24 strictly correlated electrons in a harmonic dot

In the continuous plane, 24 electrons have the angle-averaged density ρ of oscillator orbitals of unit length. By radial nodes and angular momentum, the occupations are 2 in (0, 0), 4 in (0, 1), 2 in (1, 0), 4 in (0, 2), 4 in (1, 1), 4 in (0, 3), 2 in (2, 0) and 2 in (1, 2). Pairs at distance d repel with w = exp(−d/2)/d. V is the least mean repulsion of any plan, a joint distribution of the 24 positions with density ρ.

Bounds on V are rounded outwards (lower ones down, upper ones up), and percentages come from the printed numbers unless stated otherwise.

A first bound uses only ∫r²ρ = 2·1 + 4·2 + 2·3 + 4·3 + 4·4 + 4·4 + 2·5 + 2·5 = 80. As Σ_{i<j} d² = 24Σ|r_i|² − |Σr_i|², the mean d² of the 276 pairs is at most (2/23)·80 ≈ 6.96, and since w is falling and convex in d², V is at least 276 times w at that d²: V ≥ 27.9.

Upper bounds. The mean number N(r) within r is 1, 2, … at r = 0.424, 0.615, 0.766, 0.894, 1.01, 1.11, 1.21, 1.30, 1.40, 1.49, 1.58, 1.67, 1.76, 1.85, 1.94, 2.03, 2.12, 2.22, 2.32, 2.43, 2.55, 2.71, 2.93. Cut ρ into 2400 thin annuli of equal weight, deal them into 100 equally likely configurations, optimize each one's angles and rotate it at random. Placing electrons at N(r) = t, 1 + t, 2 + t, … for 0 < t < 1 gives V ≤ 61.454, the zigzag t, 2 − t, 2 + t, 4 − t, 4 + t, … gives 61.400, and annealing the deal gives 61.259 (44 s).

Lower bounds. Suppose w ≥ g = u(r) + u(r′) + Σ_{l≤L} K_l(r, r′) cos lθ at all radii and mutual angles θ, where each kernel K_l is positive semidefinite. Summed over all pairs and self-pairs, its term is a sum of squared multipole moments, which average at least those of ρ (zero for l > 0). So V ≥ 23∫ρu + ½∬ρρK₀ − ½Σ∫ρK_l(r, r). A semidefinite program finds g in 22 radial splines, and interval arithmetic checks it everywhere, lowering it slightly where needed. Gaps to the best plan are relative to its repulsion:
L | unknowns | V ≥ | gap | time | g at r = r′ = 1.7
0 | 253 | 24.155 | 61% | 3 s | 0.0537
1 | 506 | 41.542 | 32% | 7 s | 0.1247 + 0.1248 cos θ
2 | 759 | 50.913 | 17% | 8 s | 0.1841 + 0.2189 cos θ + 0.0885 cos 2θ
3 | 1012 | 55.867 | 8.8% | 11 s | 0.2289 + 0.2866 cos θ + 0.1444 cos 2θ + 0.0565 cos 3θ
4 | 1265 | 58.493 | 4.5% | 12 s | 0.2633 + 0.3409 cos θ + 0.1914 cos 2θ + 0.0958 cos 3θ + 0.0357 cos 4θ
6 | 1771 | 60.612 | 1.1% | 18 s | 0.3084 + 0.4159 cos θ + 0.2530 cos 2θ + 0.1471 cos 3θ + 0.0801 cos 4θ + 0.0388 cos 5θ + 0.0140 cos 6θ
8 | 2277 | 61.091 | 0.27% | 33 s | 0.3318 + 0.4562 cos θ + 0.2882 cos 2θ + 0.1774 cos 3θ + 0.1058 cos 4θ + 0.0595 cos 5θ + 0.0304 cos 6θ + 0.0136 cos 7θ + 0.0042 cos 8θ
12 | 3289 | 61.146 | 0.18% | 61 s | 0.3382 + 0.4671 cos θ + 0.2978 cos 2θ + 0.1864 cos 3θ + 0.1135 cos 4θ + 0.0662 cos 5θ + 0.0361 cos 6θ + 0.0179 cos 7θ + 0.0077 cos 8θ + 0.0026 cos 9θ + 0.0006 cos 10θ + 0.0001 cos 11θ
Terms of g under 0.00005 in size are left out.

So 61.146 ≤ V ≤ 61.259. What follows is uncertified. In the best plan, multipole fluctuations account for 2% of the unrounded gap (l = 0), 5% (l = 1), 4% (l = 2), 5% (l = 3), 3% (l = 4), 2% (l = 5), 4% (l = 6) and 2% (l = 8). The rest is any other l, w − g on the plan's pairs, and discretization.

The bound's derivative approximates the Kantorovich potential v = δV/δρ; a trap −v would balance the repulsion. The last three columns are averages over the best plan, for an electron at r and for the count within r:
r | N(r) | ρ | v − v(3.3) | outward force | distance to nearest neighbour | count's variance
0.18 | 0.19 | 1.9 | 7.34 | 0.58 | 0.83 | 0.2
0.32 | 0.59 | 1.8 | 7.23 | 0.92 | 0.81 | 0.2
0.78 | 3.10 | 1.5 | 6.54 | 2.0 | 0.82 | 0.1
1.1 | 5.89 | 1.4 | 5.82 | 2.5 | 0.84 | 0.9
1.3 | 7.96 | 1.3 | 5.28 | 2.8 | 0.87 | 0.9
1.6 | 11.26 | 1.1 | 4.39 | 3.2 | 0.90 | 0.5
1.8 | 13.48 | 0.98 | 3.74 | 3.3 | 0.93 | 0.4
2 | 15.70 | 0.87 | 3.09 | 3.3 | 0.98 | 0.6
2.2 | 17.84 | 0.75 | 2.45 | 3.1 | 1.0 | 0.4
2.5 | 20.60 | 0.50 | 1.58 | 2.6 | 1.1 | 1.4
3.1 | 23.45 | 0.11 | 0.305 | 1.7 | 1.4 | 0.2
3.3 | 23.76 | 0.050 | 0 | 1.4 | 1.6 | 0.2

How closely the rounded series for g follow w at r = r′ = 1.7:
θ | w | L = 1 | L = 2 | L = 4 | L = 12
15° | 1.8049 | 0.2452 | 0.4722 | 0.8439 | 1.2420
30° | 0.7319 | 0.2328 | 0.4179 | 0.6364 | 0.7225
45° | 0.4010 | 0.2129 | 0.3389 | 0.4009 | 0.3985
60° | 0.2514 | 0.1871 | 0.2493 | 0.2244 | 0.2512
75° | 0.1716 | 0.1570 | 0.1641 | 0.1359 | 0.1713
90° | 0.1250 | 0.1247 | 0.0956 | 0.1076 | 0.1249
105° | 0.0962 | 0.0924 | 0.0508 | 0.0949 | 0.0962
120° | 0.0779 | 0.0623 | 0.0304 | 0.0751 | 0.0779
150° | 0.0589 | 0.0166 | 0.0388 | 0.0459 | 0.0589
180° | 0.0537 | −0.0001 | 0.0537 | 0.0537 | 0.0536

Each program's dual is a relaxed pair distribution. In any plan 24 + 2⟨Σ_{i<j} cos lθ⟩ is a mean square, but these distributions need to keep it nonnegative only for l ≤ L:
l | L = 1 | L = 2 | L = 4 | L = 12 | plan
1 | 0.1 | 0.3 | 0.1 | 0.4 | 0.4
2 | −519 | 0.4 | 0.6 | 0.4 | 0.5
3 | 91 | −505 | 2.8 | 0.7 | 1.5
4 | 549 | 107 | 0.5 | 7 | 5
5 | −83 | 67 | −437 | 4 | 3
6 | −472 | 510 | 138 | 2.0 | 4